Three electrons in a triple well, in one dimension

Three electrons (ħ = m = 1) move in the continuum on the whole line, in the potential v(x) = −5/cosh²(x + 2.5) − 5.5/cosh²(x) − 5/cosh²(x − 2.5). They have the softened Coulomb repulsion w(r) = 0.5/√(r² + 1). E is the lowest doublet, and E′ the lowest quartet.

Bounds, including those on v and orbital energies, are rounded outwards (lower ones down, upper ones up). Tabulated gaps come from the printed numbers.

Cutting the line at ±6 with Neumann conditions can only lower E, and v ≥ −0.019 outside. With one, two or three electrons out there, their repulsion dropped and the rest bounded as below, the energy is at least −8.602 − 0.019 = −8.621, −4.502 − 2 × 0.019 = −4.540 or −3 × 0.019 = −0.057. So a lower bound for |x| < 6 holds on the whole line, up to −8.621.

Inside the cuts, orbitals 1 to 4 have energies of at least −4.502, −3.920, −3.860, −2.562. Dropping w gives E ≥ −2 × 4.502 − 3.920 = −12.924.

A preliminary trial state gives E ≤ −12.12. Bazley's inequality w ≥ P[P(w + c)⁻¹P]⁻¹P − c holds for any projection P and shift c > 0. If P keeps the orbital products with energy under the cutoff −12.12 + 3c, all others stay at or above −12.12, and a finite matrix gives the bound. Projected singly, the pairs in the orbitals (1,1,2), even or odd under exchange, would trade means for harmonic means:
pair | number | ⟨w⟩ | 1/⟨1/(w + 0.3)⟩ − 0.3
(1,1) even | 1 | 0.411 | 0.398
(1,2) odd | 1.5 | 0.214 − 0.012 ≈ 0.202 | 0.195
(1,2) even | 0.5 | 0.214 + 0.012 ≈ 0.226 | 0.214
First order is about −12.924 + 0.411 + 1.5 × 0.202 + 0.5 × 0.226 ≈ −12.097. The cutoff −11.22 keeps nine doublets and gives −12.130. The best trial state's main configurations in the first eight orbitals have these uncertified weights.
orbitals | energy | in that matrix's lowest state | in the best trial state
(1,1,2) | −2 × 4.502 − 3.920 = −12.924 | 0.9564 | 0.9534
(1,2,3) | −4.502 − 3.920 − 3.860 = −12.282 | 0.0408 | 0.0435
(1,1,4) | −2 × 4.502 − 2.562 = −11.566 | 0.0024 | 0.0024
(2,3,3) | −3.920 − 2 × 3.860 = −11.640 | 0.0003 | 0.0003
all others | – | 0.0001 | 0.0004

Rayleigh–Ritz with walls at ±6 gives upper bounds, and gaps are relative to w's effect, 0.804.
c | cutoff | Neumann states | lower | upper | gap | time
0.3 | −11.22 | 9 | −12.130 | −12.119 | 1.4% | 70 ms
1 | −9.12 | 33 | −12.1219 | −12.1198 | 0.26% | 0.10 s
2 | −6.12 | 148 | −12.12055 | −12.12038 | 0.021% | 0.14 s
3 | −3.12 | 369 | −12.120450 | −12.120410 | 0.0050% | 0.25 s
5 | 2.88 | 1082 | −12.1204256 | −12.1204193 | 0.00078% | 1.4 s
So −12.1204256 ≤ E ≤ −12.1204193. Even without w, the enclosures of the orbital energies would leave a gap of 2.0×10⁻⁶. Removing electrons in turn (the least spin is lowest, by Lieb–Mattis) leaves two electrons in [−8.60164, −8.60163], costing 3.5187793 to 3.5187956, then one electron in [−4.50170, −4.50169], costing 4.09993 to 4.09995.

The same method encloses the other state.
state | bound without w (inside the cuts) | main orbitals and weight | lower | upper | minus E
lowest quartet | −12.282 | (1,2,3), over 99% | −11.7660713 | −11.7660653 | [0.3543480, 0.3543603]

Other repulsions give:
w | E | E′ − E
0.05/√(r² + 1) | [−12.84051, −12.84049] | [0.61160, 0.61164]
0.125/√(r² + 1) | [−12.71753, −12.71752] | [0.56619, 0.56621]
0.25/√(r² + 1) | [−12.51481, −12.51478] | [0.49232, 0.49236]
0.75/√(r² + 1) | [−11.74925, −11.74919] | [0.23782, 0.23790]